Two coupled potential curves

(a) A particle on the line with two internal states has H = −d²/dx² + [[V₁, C], [C, V₂]] (ħ²/2m = 1), with V₁ = x² + 4x, V₂ = x² − x + 1 and C = x/2. Enclose its lowest energy E₀.
(b) As in (a), with V₂ = x² − x + 4.

Bounds are rounded outwards (lower ones down, upper ones up). Gaps and percentages come from the rounded numbers as printed.

(a) Each channel obeys −d²/dx² ≥ W′ − W² with a W of its own. So with Uᵢ = Vᵢ + Wᵢ′ − Wᵢ², H ≥ E if U₁ > E and (U₁ − E)(U₂ − E) ≥ C² everywhere.

Take W₁ = W₂ = 3x/5 + 6/5, and E = −18/5. Then
  U₁ − E = 16x²/25 + 64x/25 + 69/25 = (16/25)(x + 2)² + 1/5
  U₂ − E = 16x²/25 − 61x/25 + 94/25
  (U₁ − E)(U₂ − E) − C² = 256x⁴/625 + 48x³/625 − 5809x²/2500 + 1807x/625 + 6486/625 = (x + 2)²[(256/625)(x − 61/32)² + 199/250] + 31/25
so E₀ ≥ −18/5 = −3.6.

Upper bound. Put exp(−a(x − bᵢ)²/2) in channel i, with overlap exp(−a(b₁ − b₂)²/4). For a = 1, b₁ = −2 and b₂ = −2, the channels' energies are 1/2 + 1/2 − 4 = −3 and 1/2 + 1/2 + 7 = 8, and their coupling is −1. So E₀ ≤ 5/2 − √((11/2)² + 1) = 5/2 − 5√5/2 < −3.0901.

So −3.6000 ≤ E₀ ≤ −3.0901, a gap of 51% of the height above the lower adiabatic curve's minimum (1.00). Numerically (uncertified) E₀ ≈ −3.09087. On the same scale the lower bound misses it by 51%, and the upper by 0.077%.

(b) Take W₁ = W₂ = 2x/3 + 4/3, and E = −7/2. Then
  U₁ − E = 5x²/9 + 20x/9 + 43/18 = (5/9)(x + 2)² + 1/6
  U₂ − E = 5x²/9 − 25x/9 + 115/18
  (U₁ − E)(U₂ − E) − C² = 25x⁴/81 − 25x³/81 − 167x²/108 + 1225x/162 + 4945/324 = (25/81)(x² − x/2 − 5)² + (79/54)(x + 325/158)² + 7715/5688
so E₀ ≥ −7/2 = −3.5.

For a = 1, b₁ = −2 and b₂ = −2, the channels' energies are 1/2 + 1/2 − 4 = −3 and 1/2 + 1/2 + 10 = 11, and their coupling is −1. So E₀ ≤ 4 − √(7² + 1) = 4 − 5√2 < −3.071.

So −3.500 ≤ E₀ ≤ −3.071, a gap of 43% of the height above the lower adiabatic curve's minimum (0.999). Numerically (uncertified) E₀ ≈ −3.0723. On the same scale the lower bound misses it by 43%, and the upper by 0.13%.